Two-electron density-matrix bounds for HMgSiH₃ with Si–H at 2.2 Å, (6e, 8o)

The model geometry is C3v, with these bond lengths in Å: Mg–Si 2.59; Mg–H1 1.72; Si–H2, Si–H3, Si–H4 1.50. Angles: Si–Mg–H1 180°, H2–Si–Mg 113°. From there Si–H2, Si–H3 and Si–H4 are set to 2.2 Å, the pieces moving rigidly. H is the Coulomb Hamiltonian of 6 electrons in the 8 natural orbitals of a ¹A′ CASSCF/def2-SVP solution, with 12 inner orbitals (10 a′, 2 a″) kept full. This finite model is defined by its integrals in double precision, and its lower bounds say nothing about the continuum.

Orbitals (Cs labels; main atomic weights; outer means beyond the valence shells):
1 (a′): σ(Si–H); Si 3p 36%, H3/H4 1s 29%, Si 3s 16%
2 (a″): σ(Si–H3, Si–H4); H3/H4 1s 59%, Si 3p 40%
3 (a′): σ(Si–H2); Si 3p 40%, H2 1s 39%
4 (a′): σ*(Si–H); H3/H4 1s 35%, Si 3p 22%, H2 1s 20%
5 (a′): σ*(Si–H2); Si 3p 58%, H2 1s 26%
6 (a″): σ*(Si–H3, Si–H4); Si 3p 58%, H3/H4 1s 41%
7 (a″), 8 (a′): outer

The determinant Φ with occupations |22200000⟩ lies at −490.4507 hartree. E is H's lowest singlet eigenvalue, in millihartree (mEh) from there, and −E will be called the correlation energy. How closely does each positivity condition bound E, and what does it forbid?

Energy bounds are rounded outwards (lower ones down, upper ones up). The gaps and percentages that follow come from the printed numbers, and are rounded down where marked ≥.

⟨H⟩ is linear in the one- and two-electron density matrices (the moments), so its minimum under conditions that every state obeys is a lower bound, here certified in interval arithmetic. The minimizing moments are called the optimum. With annihilators a, occupations n = a†a and their total N, ⟨B†B⟩ ≥ 0 for any linear combination B of monomials aa (D), a†a† (Q) or a†a (G). For aaa (T1) or a†aa (T2), the three-electron terms cancel in ⟨B†B + BB†⟩ ≥ 0. The moments are spin-invariant, and obey the sum rules ⟨X(N − 6)⟩ = ⟨XS_z⟩ = 0 for X = 1 or a†a. So the 6 electrons form 6 singlet and 9 triplet pairs, and the 10 holes 15 and 30. The 583 distinct moments fill blocks of these sizes.
operators | A′ | A″
D, Q, spin 0 | 21 | 15
D, Q, spin 1 | 13 | 15
G, spin 0 | 34 | 30
G, spin 1 | 34 | 30
T1, spin 1/2 | 85 | 83
T1, spin 3/2 | 25 | 31
T2, spin 1/2 | 260 | 252
T2, spin 3/2 | 110 | 114

H couples Φ by V = 97 mEh to a function with occupations |12111000⟩ that lies Δ = 754 above it, so those two alone reach about Δ/2 − √(V² + Δ²/4) = −12. Full CI (606 ¹A′ functions) gives a state Ψ with the leading weights |22200000⟩ 0.840, |12111000⟩ 0.025, |11210100⟩ 0.022, |20200200⟩ 0.013, |22002000⟩ 0.012, |22020000⟩ 0.012 and occupations 1.904, 1.881, 1.878, 0.147, 0.092, 0.090, 0.004, 0.003. Ψ proves E ≤ −107.2594 and is numerically exact, so a lower bound's gap to that is its own slack. Among cheaper upper bounds, CISD (73 functions) gives −97.2, CISDT (239 functions) gives −98.1 and CISDTQ (464 functions) gives −106.94.

In the ladder, Pauli caps each spin orbital at one electron. An eigenvalue is the least value of a condition's mean square over B with coefficients of norm 1, and the last column has those below −10⁻⁵ of the next two conditions, at each optimum.
conditions | E ≥ | gap | gap over −E | seconds | eigenvalues
D | −947 | 839.7406 | 783% | 0.09 | Q −1.6, G −4.3
D+Pauli | −928 | 820.7406 | 765% | 0.09 | Q −0.99, G −1.6
DQ | −217.0 | 109.7406 | 102% | 0.1 | G −1.1, T1 −0.24
DG | −113.08 | 5.8206 | 5.4% | 0.2 | Q −0.055, T1 −0.055
DQG | −111.83 | 4.5706 | 4.3% | 0.2 | T1 −0.015, T2 −0.020
DQG+T1 | −109.137 | 1.8776 | 1.8% | 0.5 | T2 −0.0029
DQG+T2 | −107.3735 | 0.1141 | 0.11% | 3.4 | T1 −0.00003
DQG+T1+T2 | −107.3688 | 0.1094 | 0.10% | 3.7 | –

D alone lets orbital 1 [σ(Si–H)] hold 2.65 electrons, and Pauli closes 2.3% of the D gap.

The D+Pauli optimum violates Q, for example on orbitals 1 [σ(Si–H)], 2 [σ(Si–H3, Si–H4)] and 3 [σ(Si–H2)]. Take B₁ = a†₂↑a†₂↓ and B₂ = a†₁↑a†₃↓.
rounded mean of | Ψ | D+Pauli
B₁†B₁ = (1−n₂↑)(1−n₂↓) = 1 − n₂↑ − n₂↓ + n₂↑n₂↓ | 0.035 | 0.014
B₂†B₂ = (1−n₁↑)(1−n₃↓) = 1 − n₁↑ − n₃↓ + n₁↑n₃↓ | 0.018 | −0.115
B₁†B₂ = a₂↓a₂↑a†₁↑a†₃↓ = a†₁↑a†₃↓a₂↓a₂↑ | 0.012 | −0.421
The last column's −0.115 for B₂ is already impossible, and the cross term makes it worse. For B = B₁ + B₂, ⟨B†B⟩ = 0.014 − 0.115 − 2×0.421 = −0.943, against 0.077 in Ψ. In all, Q closes 87% of the D+Pauli gap. Imposing this 2×2 block alone gives E ≥ −880, or 6.8% of the gain from Q. All of Q on these 3 orbitals gives E ≥ −520, or 57% of that gain.

The DQ optimum violates G, for example on orbitals 1 [σ(Si–H)], 3 [σ(Si–H2)], 4 [σ*(Si–H)] and 5 [σ*(Si–H2)]. Take B₁ = a†₄↓a₁↓, B₂ = a†₁↑a₄↑ and B₃ = a†₃↓a₅↓.
rounded mean of | Ψ | DQ
B₁†B₁ = n₁↓(1−n₄↓) = n₁↓ − n₁↓n₄↓ | 0.906 | 0.865
B₂†B₂ = (1−n₁↑)n₄↑ = n₄↑ − n₁↑n₄↑ | 0.028 | 0.111
B₃†B₃ = (1−n₃↓)n₅↓ = n₅↓ − n₃↓n₅↓ | 0.029 | 0.104
B₁†B₂ = a†₁↓a₄↓a†₁↑a₄↑ = a†₁↑a†₁↓a₄↓a₄↑ | −0.105 | −0.316
B₁†B₃ = a†₁↓a₄↓a†₃↓a₅↓ = a†₁↓a†₃↓a₅↓a₄↓ | 0.003 | 0.296
B₂†B₃ = a†₄↑a₁↑a†₃↓a₅↓ = −a†₃↓a†₄↑a₅↓a₁↑ | −0.001 | 0.006
For B = B₁ + 2B₂ − 2B₃, the last column gives ⟨B†B⟩ = 0.865 + 4×0.111 + 4×0.104 − 4×0.316 − 4×0.296 − 8×0.006 = −0.771, against 0.710 in Ψ. In all, G closes 96% of the DQ gap. Imposing this 3×3 block alone gives E ≥ −212.4, or 4.4% of the gain from G. All of G on these 4 orbitals gives E ≥ −194.1, or 22% of that gain.

The DG optimum violates Q, for example on orbitals 2 [σ(Si–H3, Si–H4)], 3 [σ(Si–H2)] and 5 [σ*(Si–H2)]. Take B₁ = a†₅↑a†₅↓, B₂ = a†₂↑a†₂↓ and B₃ = a†₃↑a†₃↓.
rounded mean of | Ψ | DG
B₁†B₁ = (1−n₅↑)(1−n₅↓) = 1 − n₅↑ − n₅↓ + n₅↑n₅↓ | 0.928 | 0.932
B₂†B₂ = (1−n₂↑)(1−n₂↓) = 1 − n₂↑ − n₂↓ + n₂↑n₂↓ | 0.035 | 0.026
B₃†B₃ = (1−n₃↑)(1−n₃↓) = 1 − n₃↑ − n₃↓ + n₃↑n₃↓ | 0.035 | 0.026
B₁†B₂ = a₅↓a₅↑a†₂↑a†₂↓ = a†₂↑a†₂↓a₅↓a₅↑ | −0.033 | −0.049
B₁†B₃ = a₅↓a₅↑a†₃↑a†₃↓ = a†₃↑a†₃↓a₅↓a₅↑ | −0.114 | −0.140
B₂†B₃ = a₂↓a₂↑a†₃↑a†₃↓ = a†₃↑a†₃↓a₂↓a₂↑ | 0.012 | −0.015
For B = B₁ + 3B₂ + 4B₃, the last column gives ⟨B†B⟩ = 0.932 + 9×0.026 + 16×0.026 − 6×0.049 − 8×0.140 − 24×0.015 = −0.192, against 0.981 in Ψ. In all, Q closes 21% of the DG gap. Imposing this 3×3 block alone gains next to nothing. All of Q on these 3 orbitals gains next to nothing.

The DQG optimum violates T1, for example on orbitals 1 [σ(Si–H)], 2 [σ(Si–H3, Si–H4)], 4 [σ*(Si–H)], 5 [σ*(Si–H2)] and 6 [σ*(Si–H3, Si–H4)]. Take B₁ = a₆↑a₅↑a₂↑ and B₂ = a₅↑a₄↑a₁↑ (braces are anticommutators).
rounded mean of | Ψ | DQG
{B₁†, B₁} = n₂↑n₅↑n₆↑ + (1−n₂↑)(1−n₅↑)(1−n₆↑) = 1 − n₂↑ − n₅↑ − n₆↑ + n₂↑n₅↑ + n₂↑n₆↑ + n₅↑n₆↑ | 0.0225 | 0.0233
{B₂†, B₂} = n₁↑n₄↑n₅↑ + (1−n₁↑)(1−n₄↑)(1−n₅↑) | 0.0109 | 0.0056
{B₁†, B₂} = −[n₅↑ + (1−n₅↑)]a†₂↑a†₆↑a₄↑a₁↑ = −a†₂↑a†₆↑a₄↑a₁↑ | −0.0138 | −0.0139
In the last column the cross term's size exceeds the Cauchy–Schwarz limit √(0.0233×0.0056) = 0.0114. For B = B₁ + 2B₂, ⟨B†B + BB†⟩ = 0.0233 + 4×0.0056 − 4×0.0139 = −0.0099, against 0.0109 in Ψ. In all, T1 closes 59% of the DQG gap. Imposing this 2×2 block alone gains next to nothing. All of T1 on these 5 orbitals gives E ≥ −111.66, or 6.3% of the gain from T1.

The DQG optimum violates T2, for example on orbitals 4 [σ*(Si–H)], 5 [σ*(Si–H2)] and 6 [σ*(Si–H3, Si–H4)]. Take B₁ = a†₄↓a₆↑a₅↑ and B₂ = a†₅↓a₆↑a₄↑.
rounded mean of | Ψ | DQG
{B₁†, B₁} = (1−n₄↓)n₅↑n₆↑ + n₄↓(1−n₅↑)(1−n₆↑) = n₄↓ − n₄↓n₅↑ − n₄↓n₆↑ + n₅↑n₆↑ | 0.0327 | 0.0414
{B₂†, B₂} = n₄↑(1−n₅↓)n₆↑ + (1−n₄↑)n₅↓(1−n₆↑) | 0.0182 | 0.0131
{B₁†, B₂} = −[n₆↑ + (1−n₆↑)]a†₅↑a†₅↓a₄↓a₄↑ = −a†₅↑a†₅↓a₄↓a₄↑ | −0.0201 | −0.0257
In the last column the cross term's size exceeds the Cauchy–Schwarz limit √(0.0414×0.0131) = 0.0233. For B = B₁ + 2B₂, ⟨B†B + BB†⟩ = 0.0414 + 4×0.0131 − 4×0.0257 = −0.0090, against 0.0251 in Ψ. In all, T2 closes 98% of the DQG gap. Imposing this 2×2 block alone gains next to nothing. All of T2 on these 3 orbitals gives E ≥ −111.69, or 3.1% of the gain from T2.

The DQG+T1 optimum violates T2, for example on orbitals 4 [σ*(Si–H)], 6 [σ*(Si–H3, Si–H4)] and 7, 8 [outer]. Take B₁ = a†₇↓a₆↑a₄↑ and B₂ = a†₇↓a₈↑a₇↑.
rounded mean of | Ψ | DQG+T1
{B₁†, B₁} = n₄↑n₆↑(1−n₇↓) + (1−n₄↑)(1−n₆↑)n₇↓ = n₇↓ + n₄↑n₆↑ − n₄↑n₇↓ − n₆↑n₇↓ | 0.0050 | 0.0071
{B₂†, B₂} = n₇↑(1−n₇↓)n₈↑ + (1−n₇↑)n₇↓(1−n₈↑) | 0.0005 | 0.0000
{B₁†, B₂} = [(1−n₇↓) + n₇↓]a†₄↑a†₆↑a₈↑a₇↑ = a†₄↑a†₆↑a₈↑a₇↑ | 0.0000 | −0.0018
In the last column B₂ has a mean square of about zero, which by Cauchy–Schwarz leaves no room for such a cross term. For B = B₁ + 3B₂, ⟨B†B + BB†⟩ = 0.0071 + 9×0.0000 − 6×0.0018 = −0.0037, against 0.0095 in Ψ. In all, T2 closes 94% of the DQG+T1 gap. Imposing this 2×2 block alone gives E ≥ −109.127, or 0.6% of the gain from T2. All of T2 on these 4 orbitals gives E ≥ −109.123, or 0.8% of that gain.

The optima's moments, here and above, are uncertified. In this selection, n with no arrow counts both spins, and S is an orbital's spin.
rounded mean of | Ψ | DQG+T1+T2 | DQG+T1 | DQG | DQ
n₁ | 1.904 | 1.904 | 1.902 | 1.896 | 1.758
n₂ | 1.881 | 1.880 | 1.879 | 1.877 | 1.744
n₃ | 1.878 | 1.878 | 1.875 | 1.873 | 1.748
n₄ | 0.147 | 0.147 | 0.152 | 0.150 | 0.250
n₅ | 0.092 | 0.093 | 0.093 | 0.098 | 0.226
n₆ | 0.090 | 0.090 | 0.091 | 0.096 | 0.224
n₇ | 0.004 | 0.004 | 0.005 | 0.005 | 0.028
n₈ | 0.003 | 0.004 | 0.004 | 0.004 | 0.022
a†₆↑a†₆↓a₂↓a₂↑ | −0.117 | −0.118 | −0.123 | −0.136 | −0.293
a†₅↑a†₅↓a₃↓a₃↑ | −0.114 | −0.115 | −0.119 | −0.134 | −0.296
a†₄↑a†₄↓a₁↓a₁↑ | −0.105 | −0.105 | −0.108 | −0.123 | −0.316
S₄·S₅ | −0.029 | −0.029 | −0.028 | −0.030 | 0.016
S₄·S₆ | −0.026 | −0.026 | −0.025 | −0.029 | 0.026

So −107.3688 ≤ E ≤ −107.2594. CISD provably holds at least 97.2/111.83 ≥ 86.9% of the correlation energy by DQG, and 97.2/107.3688 ≥ 90.5% by DQG+T1+T2.